Casimir bounds for Fe₁₂Cu₂ as an elongated hexagonal bipyramid

Sites 1…12 are Fe³⁺ (s = 5/2); sites 13, 14 are Cu²⁺ (s = 1/2). H = Σ J Sᵢ·Sⱼ over 30 bonds (model values, cm⁻¹):
J = 20 on the path 1–2–…–6, the path 7–8–…–12, 1–6, 1–7, 1–13, 2–8, 2–13, 3–9, 3–13, 4–10, 4–13, 5–11, 5–13, 6–12, 6–13, 7–12, 7–14, 8–14, 9–14, 10–14, 11–14, 12–14
Bound E₀, the lowest of its 8.7×10⁹ energies, by splitting H into solvable pieces.

Bounds, including those in the coupled state's steps, are rounded outwards (lower ones down, upper ones up). Gaps, the slack and its shares come from the printed numbers.

If H is a sum of pieces, E₀ is at least the sum of their lowest eigenvalues. S(A) sums the spins on the sites A, so S(A)² = Σ s(s+1) + 2Σ Sᵢ·Sⱼ. Two such spins of sizes a and b, coupled to c (written a ⊗ b → c), have S(A)·S(B) = [c(c+1) − a(a+1) − b(b+1)]/2. Images are under the 24 symmetries generated by (1 2)(3 6)(4 5)(7 8)(9 12)(10 11), (1 6 5 4 3 2)(7 12 11 10 9 8) and (1 7)(2 8)(3 9)(4 10)(5 11)(6 12)(13 14).

Minimizing each bond, E₀ ≥ −18×20×(5/2)×(5/2 + 1) − 12×20×(1/2)×(5/2 + 1) = −3570. That would need S₁·S(2,6,7,13) = −3×8.75 − 1.75 = −28, below its minimum −22.5.

A star is a site with some of its neighbours. A linear program shares the couplings among stars:
  10 S₁₃·S(1…6) ≥ −10×(1/2)×(15 + 1) = −80; likewise S₁₄·S(7…12)
  10 S₁·S(2,6,7,13) ≥ −10×(5/2)×(8 + 1) = −225 [12 images]
Pairs in several pieces get their full J: 2×10 = 20 on 1–2, 1–7, 1–13 (and pairs equivalent by symmetry). So E₀ ≥ −2×80 − 12×225 = −2860. No weights do better: ⟨Sᵢ·Sⱼ⟩ = −6.25 on 1–2; −26/3 on 1–7; −4/3 on 1–13 (and images) obeys all such inequalities at this energy. But it makes S(1,2,13)² = 18.25 + 2×(−6.25 − 2×4/3) = 5/12, below its minimum 0.75.

Adding triangles:
  5 S₁·S(2,7) ≥ −5×(5/2)×(5 + 1) = −75 [24 images]
  5 S(1,2,13)² ≥ 5×(1/2)×(3/2) = 3.75 [12 images]
Pairs in several pieces get their full J: 10 + 2×5 = 20 on 1–2; 4×5 = 20 on 1–7; 2×10 = 20 on 1–13 (and pairs equivalent by symmetry). Subtract the squares' s(s+1) terms, 120×8.75 + 60×0.75 = 1095. So E₀ ≥ −24×75 + 12×3.75 − 1095 = −2850. Bicliques such as S(1,3)·S(2,13) gain nothing.

S(A)², S(B)² and S(A)·S(B) commute, so mixed pieces are solvable too, bonded or not:
  −0.15 S(1,13)·S(3,5,8,9) + 0.15 S(1,13)² + 0.025 S(3,5,8,9)² is least at 3 ⊗ 9 → 12: −0.15×27 + 0.15×12 + 0.025×90 = 0 [24 images]
  8 S₁·S(2,6,7,13) + 1.25 S(2,6,7,13)² is least at 5/2 ⊗ 8 → 11/2: 8×(−22.5) + 1.25×72 = −90 [12 images]
  1.7 S(1,13)·S(2,6,7) + 2.4 S(1,13)² − 1.1 S(2,6,7)² is least at 3 ⊗ 15/2 → 9/2: 1.7×(−25.5) + 2.4×12 − 1.1×63.75 = −84.675 [12 images]
  −0.6 S₁₃·S(1,7,8,9) + 0.05 S(1,7,8,9)² is least at 1/2 ⊗ 3 → 7/2: −0.6×1.5 + 0.05×12 = −0.3 [24 images]
  0.1 S₁·S₂ ≥ −0.1×(5/2)×(5/2 + 1) = −0.875 [12 images]
  −0.6 S₁·S₈ ≥ −0.6×(5/2)×(5/2) = −3.75 [12 images]
  −0.2 S₁·S₁₀ ≥ −0.2×(5/2)×(5/2) = −1.25; likewise S₂·S₁₁, S₃·S₁₂, S₄·S₇, S₅·S₈ and S₆·S₉
Pairs in several pieces get their full J: 2×8 + 2×1.7 + 5×0.1 + 2×0.05 = 20 on 1–2; 2.5 + 2×0.1 + 2×0.05 − 4×0.15 − 2.2 = 0 on 1–3; 2×8 + 2×1.7 + 4×0.1 + 4×0.05 = 20 on 1–7; 2×2.5 + 2×0.1 + 2×0.05 − 2×0.15 − 0.6 − 2×2.2 = 0 on 1–8; 2×0.1 + 2×0.05 − 2×0.15 = 0 on 1–9; 4×0.05 − 0.2 = 0 on 1–10; 8 + 4.8 + 2×2.5 + 2×1.7 + 2×0.3 − 4×0.15 − 2×0.6 = 20 on 1–13; 2.5 + 1.7 − 4×0.15 − 6×0.6 = 0 on 1–14 (and pairs equivalent by symmetry). Subtract the squares' s(s+1) terms, 45×8.75 + 47.4×0.75 = 429.3. So E₀ ≥ −12×90 − 12×84.675 − 24×0.3 − 12×0.875 − 12×3.75 − 6×1.25 − 429.3 = −2595.6.

Any state's mean energy bounds E₀ from above. A collinear state with 2, 4, 6, 7, 9, 11 down frustrates 1–13, 3–13, 5–13, 8–14, 10–14, 12–14 and gives −18×125 − 6×25 + 6×25 = −2250. In a coupled state Sᵢ acts as gᵢS(A) (projection theorem), with g = 1 at first. Joining A to B adds the energy K times the product S(A)·S(B), where K = Σ J gᵢgⱼ over the bonds between them:
  Align S(3,5,10,13) to 8: g = 1/16 for s = 1/2 and 5/16 for s = 5/2, inner bonds 2×20×1.25 = 50.
  Align S(6,7,11,14) to 8: g = 1/16 for s = 1/2 and 5/16 for s = 5/2, inner bonds 2×20×1.25 = 50.
  S(3,5,10,13) with S₄, 8 ⊗ 5/2 → 11/2: product (35.75 − 72 − 8.75)/2 = −22.5, K = 3×20×(5/16) + 20×(1/16) = 20, energy −450; g scales by (72 − 22.5)/35.75 = 18/13 and −5/13.
  S(3,4,5,10,13) with S₈, 11/2 ⊗ 5/2 → 8: product (72 − 35.75 − 8.75)/2 = 13.75, K = 0, energy 0; g scales by (35.75 + 13.75)/72 = 11/16 and 5/16.
  S(3,4,5,8,10,13) with S₉, 8 ⊗ 5/2 → 11/2: product (35.75 − 72 − 8.75)/2 = −22.5, K = 2×20×(495/1664) + 20×(5/16) = 3775/208, energy < −408.35; g scales by (72 − 22.5)/35.75 = 18/13 and −5/13.
  S₁ with S(3,4,5,8,9,10,13), 5/2 ⊗ 11/2 → 8: product (72 − 8.75 − 35.75)/2 = 13.75, K = 20×(891/10816) = 4455/2704, energy < 22.66; g scales by (8.75 + 13.75)/72 = 5/16 and 11/16.
  S(1,3,4,5,8,9,10,13) with S₂, 8 ⊗ 5/2 → 11/2: product (35.75 − 72 − 8.75)/2 = −22.5, K = 20×(5/16) + 20×(49005/173056) + 20×(495/1664) + 20×(9801/173056) > 18.9957, energy < −427.40; g scales by (72 − 22.5)/35.75 = 18/13 and −5/13.
  S(1…5,8,9,10,13) with S₁₂, 11/2 ⊗ 5/2 → 8: product (72 − 35.75 − 8.75)/2 = 13.75, K = 0, energy 0; g scales by (35.75 + 13.75)/72 = 11/16 and 5/16.
  S(1…5,8,9,10,12,13) with S(6,7,11,14), 8 ⊗ 8 → 0: product (0 − 72 − 72)/2 = −72, K > 17.5057, energy < −1260.41.
So E₀ ≤ 2×50 − 450 − 408.35 + 22.66 − 427.40 − 1260.41 = −2423.5, with S = 0.

method | certified E₀ | relative gap to −2500.4
30 bonds | ≥ −3570.0 | 43%
+ 246 stars | ≥ −2860.0 | 14%
+ 12 triangles | ≥ −2850.0 | 14%
+ 18 bicliques | ≥ −2850.0 | 14%
102 pieces as above | ≥ −2595.6 | 3.8%
best mixed pieces found on pairs, ≤ 6 connected sites, stars or bicliques (0.2 s) | ≥ −2588.0 | 3.5%
SDP, ⟨O†O⟩ ≥ 0 for O linear in the spins (10 moments, <0.1 s) | ≥ −3172.6 | 27%
SDP, O quadratic (233 moments, 0.2 s) | ≥ −2511.1 | 0.43%
collinear | ≤ −2250.0 | 10%
coupled | ≤ −2423.5 | 3.1%
matrix-product state (80 multiplets kept, S = 0, 5 s) | ≤ −2500.4 | 0

Uncertified ⟨Sᵢ·Sⱼ⟩, averaged over images, in the matrix-product state (coupled state in brackets): −6.84 (−6.70) on 1–2, −6.92 (−6.70) on 1–7, −0.12 (−0.04) on 1–13. The last split's slack, −2500.4 + 2595.6 = 95.2, divides among its pieces by how far their means in that state (from unrounded correlations) exceed their minima:
piece | mean | minimum | share with images
1.7 S(1,13)·S(2,6,7) + 2.4 S(1,13)² − 1.1 S(2,6,7)² | −81.3 | −84.675 | 43%
8 S₁·S(2,6,7,13) + 1.25 S(2,6,7,13)² | −87.7 | −90 | 29%
−0.6 S₁₃·S(1,7,8,9) + 0.05 S(1,7,8,9)² | 0.24 | −0.3 | 14%
−0.15 S(1,13)·S(3,5,8,9) + 0.15 S(1,13)² + 0.025 S(3,5,8,9)² | 0.39 | 0 | 10%
0.1 S₁·S₂ | −0.68 | −0.875 | 2%
−0.6 S₁·S₈ | −3.61 | −3.75 | 2%
−0.2 S₁·S₁₀ | −1.13 | −1.25 | 1%
Rounding makes the shares total 101%.